Relaxation rate of a birth–death process with cooperative self-activation

A count n = 0, 1, 2, … rises by one at rate b(n) = 16 + 2n²/(n² + 9) (inflow + cooperative self-activation) and falls by one at rate d(n) = n(n − 1) + 4 min(n, 1) (pairwise competition + service). Bound the generator's gap Δ, with no cut-off on n.

Bounds are rounded outwards (lower ones down, upper ones up), and the constant B in Hardy's inequality is rounded up. Percentages come from the printed bounds.

For any observable f, the differences f(n+1) − f(n) decay under a tridiagonal matrix whose row n is −d(n), a(n) = b(n) + d(n+1), −b(n+1). Constants drop out, so its lowest level is Δ. A positive trial vector with successive ratios v(n) gives Chen's Barta-type bound Δ ≥ inf κ(n), κ = a(n) − d(n)/v(n−1) − b(n+1)v(n).
With v = 1, κ = (2n⁵ + 4n⁴ + 38n³ + 36n² + 144n − 18)/[(n² + 9)(n² + 2n + 10)] for n ≥ 1, and runs 3.8, 103/65, 47/13, 5.72, 7.81, 839/85, …. Its least value is at n = 1, so Δ ≥ 103/65.

From π(n+1)/π(n) = b(n)/d(n+1), the equilibrium π runs 0.0129, 0.0517, 0.1397, 0.2321, 0.2466, 0.1776, 0.0912, 0.0349, 0.0103, 0.0024, …, with median 4. Hardy's inequality gives Δ ≥ 1/(4B), where B is the largest product of a tail's probability and the resistance Σ1/(πb) between it and the median. From the unrounded π, the largest on each side are 0.204 × 0.684 for n ≤ 2 and 0.139 × 0.557 for n ≥ 6. So Δ ≥ 1/(4 × 0.14) ≥ 1.78.

To force κ ≥ x, take p(n) = b(n+1)v(n) from the pivots p(n) = a(n) − x − b(n)d(n)/p(n−1):
n | b | d | a | p at x = 6, rounded down | at 6.1, up
0 | 16 | 0 | 20 | 14 | 13.9
1 | 16.2 | 4 | 22.2 | 11.57 | 11.44
2 | 216/13 | 6 | 346/13 | 11.99 | 11.81
3 | 17 | 10 | 33 | 12.82 | 12.51
4 | 17.28 | 16 | 41.28 | 13.71 | 13.08
5 | 297/17 | 24 | 875/17 | 14.88 | 13.32
6 | 17.6 | 34 | 63.6 | 17.38 | 12.58
7 | 513/29 | 46 | 2253/29 | 24.87 | 6.906
8 | 1296/73 | 60 | 6844/73 | – | −66.59
As p(7) ≥ b(8), continue with v = 1. Then κ(8 + j) − 6 ≥ (2j⁵ + 78j⁴ + 1242j³ + 10018j² + 40644j + 65394)/[(j² + 16j + 73)(j² + 18j + 90)] ≥ 0, so Δ ≥ 6. The pivot −66.59 shows that a finite block has a level at or below 6.1, so Δ ≤ 6.1.

The same two tests, with x optimized:
pivots kept | tail v | Δ ≥ | Δ ≤ | width over the best upper bound | seconds
2 | 1 | 1.98 | 13.0 | 182% | 0.2
3 | 1 | 3.09 | 9.86 | 112% | 0.2
5 | 1 | 5.30 | 7.13 | 30% | 0.2
7 | 1 | 5.997 | 6.24 | 4.0% | 0.2
9 | 1 | 6.0641 | 6.078 | 0.23% | 0.2
10 | 1 | 6.06648 | 6.0688 | 0.038% | 0.2
12 | 1 | 6.06688 | 6.06693 | <0.001% | 0.2

So 6.06688 ≤ Δ ≤ 6.06693, a width of under 0.001% of the upper bound. Hardy reaches 29% of that bound, and v = 1 reaches 26%. The test function n has ⟨b⟩/Var n ≈ 17.13/2.527, about 1.12 times that bound (uncertified).